¹⁹⁸Pb in the i13/2–p3/2–f5/2–p1/2 shell model with a contact force

¹⁹⁸Pb is modelled as 16 neutrons outside an inert ¹⁸²Pb core, in the finite basis of the orbits 0i13/2, 2p3/2, 1f5/2 and 2p1/2 at ε = 0, 0.7, 1 and 1.6 MeV. They interact only through the contact force −C b³ δ(r₁ − r₂), for oscillator orbitals of length b, with C = 80 MeV. Bound the ground-state energy E, the lowest of 262,147 levels.

Bounds are rounded outwards (lower ones down, upper ones up). Gaps come from the printed numbers, and each set of other percentages is rounded to sum to 100%, counting any unlisted rest.

Some diagonal elements of the interaction V, in MeV:
i13/2–i13/2, J = 0, 2, 4, 6, 8, 10, 12: −3.76, −0.93, −0.50, −0.33, −0.22, −0.15, −0.09
i13/2–p3/2, J = 5…8: −0.48, 0, −0.16, 0
i13/2–f5/2, J = 4…9: 0, −0.10, 0, −0.20, 0, −0.51
p3/2–p3/2, J = 0, 2: −2.32, −0.46
p3/2–f5/2, J = 1…4: 0, −0.15, 0, −0.49
f5/2–f5/2, J = 0, 2, 4: −2.07, −0.47, −0.20
Between J = 0 pairs in i13/2, p3/2, f5/2, p1/2, V ≈ [−3.76, −1.02, −1.49, −0.72; −1.02, −2.32, −1.05, −1.64; −1.49, −1.05, −2.07, −0.74; −0.72, −1.64, −0.74, −1.16].

Average over all determinants of (i13/2)¹⁴ (p3/2)². Pair counts times means of the unrounded V are 91·(−0.2891) for i13/2–i13/2, 28·(−0.1363) for i13/2–p3/2 and 1·(−0.7719) for p3/2–p3/2. With Σε = 1.4, this centroid gives E ≤ −29.49.

H is the sum over 120 pairs of V + (ε₁ + ε₂)/15, whose lowest eigenvalues are at least −5.813 (J = 0⁺), −2.284 (J = 0⁺), −1.846 (J = 2⁺), −0.942 (J = 0⁺), −0.877 (J = 2⁺), −0.800 (J = 4⁺) and −0.512 (J = 5⁻). So E ≥ 120·(−5.813) ≥ −697.56. By Yang's bound one pair state holds at most 16·12/(2·26) = 48/13 pairs, so filling the multiplets gives E ≥ (48/13)·(−5.813) + (48/13)·(−2.284) + (240/13)·(−1.846) + (48/13)·(−0.942) + (240/13)·(−0.877) + (432/13)·(−0.800) + (504/13)·(−0.512) ≥ −130.08.

Minimizing ⟨H⟩ over two-body density matrices that obey necessary conditions gives a lower bound. Coupled to good angular momentum, the matrix has 67 entries. D, Q and G require ⟨O†O⟩ ≥ 0 for O = aa, a†a† and a†a, and T1 and T2 require ⟨O†O + OO†⟩ ≥ 0 for a†a†a† and a†a†a, in blocks labelled by the rank and parity of O. Where a row's optimum clearly violates a block not yet imposed, one is named.
conditions | blocks, largest size | E ≥ | gap | violated eigenvalue | time
D | 15, 6 | −697.521 | 6377% | G(1⁺): −13 | 30 ms
DQ | 30, 6 | −274.421 | 2275% | G(1⁺): −4.0 | 50 ms
DG | 35, 9 | −39.950 | 1.4% | Q(0⁺): −0.19 | 90 ms
DQG | 50, 9 | −39.929 | 1.2% | T2(5/2⁻): −0.19 | 0.1 s
+T1 | 80, 16 | −39.915 | 1.1% | T2(3/2⁻): −0.12 | 0.3 s
+T2 | 115, 50 | −39.810 | 0.058% | – | 2 s
From above, Hartree–Fock (0.2 s) gives −30.415, seniority 0 (23 states, 20 ms) gives −39.803 and diagonalization in the better parity sector (131,161 states, 18 s) gives −39.804. So −39.810 ≤ E ≤ −39.804 MeV, with the lower bound from the +T2 row, whose own certificate isn't printed. Gaps to that upper bound are shares of 10.314 MeV, the trial state's gain below the centroid.

In the trial state, the DQG certificate's squares make up its gap of 0.125 MeV (Q 54%, G 46%). Of its 20 G blocks, these matter most. Listed, from unrounded values, are the lowest eigenvalue at the DQ optimum, the MeV lost if the block is dropped, its squares' value in the trial state, and the main transitions in its leading square.
block | eigenvalue | loss | value | transitions
(1⁺) | −4.00 | 10 | <0.001 | 47% i13/2→i13/2, 23% p3/2→p3/2, 8% p1/2→p1/2
(3⁺) | −4.00 | 1.9 | 0.004 | 81% i13/2→i13/2, 11% p3/2→p3/2
(9⁺) | −2.66 | 0.49 | <0.001 | 100% i13/2→i13/2
(4⁻) | −2.88 | 0.027 | 0.01 | 67% f5/2→i13/2, 33% i13/2→f5/2
(5⁻) | −3.25 | 0.011 | 0.003 | 45% p3/2→i13/2, 33% i13/2→p3/2, 16% f5/2→i13/2
(7⁻) | −3.25 | 0.0075 | 0.01 | 39% p1/2→i13/2, 22% p3/2→i13/2, 14% i13/2→p3/2
(6⁻) | −3.25 | 0.0061 | 0.02 | 67% f5/2→i13/2, 21% i13/2→f5/2, 6% p1/2→i13/2
(5⁺) | −3.14 | 0.0054 | <0.001 | 95% i13/2→i13/2, 5% f5/2→f5/2

The orbits' occupations (uncertified), and the number of pairs in the fullest J = 0 state, with I the total spin:
optimum | i13/2 | p3/2 | f5/2 | p1/2 | pairs | ⟨I²⟩
DQ | 9.35 | 2.00 | 3.65 | 1.00 | 45.21 | −2043.4
DQG | 10.08 | 2.47 | 2.59 | 0.86 | 3.48 | 0.0
+T1 | 10.05 | 2.44 | 2.62 | 0.88 | 3.49 | 0.0
+T2 | 9.83 | 2.48 | 2.76 | 0.93 | 3.55 | 0.0
Hartree–Fock | 14.00 | 1.74 | 0.002 | 0.26 | 1.00 | 3.7
seniority 0 | 9.81 | 2.48 | 2.77 | 0.94 | 3.56 | 0
diagonalization | 9.81 | 2.48 | 2.77 | 0.94 | 3.56 | 0

With ⟨H⟩ ≤ −39.8 added, the last rung proves that the lowest state has, on average, 9.64 to 10.01 nucleons in i13/2, 2.37 to 2.60 in p3/2, 2.62 to 2.90 in f5/2 and 0.85 to 1.01 in p1/2. So i13/2 holds at least 3.99 fewer than the 14 of simple filling.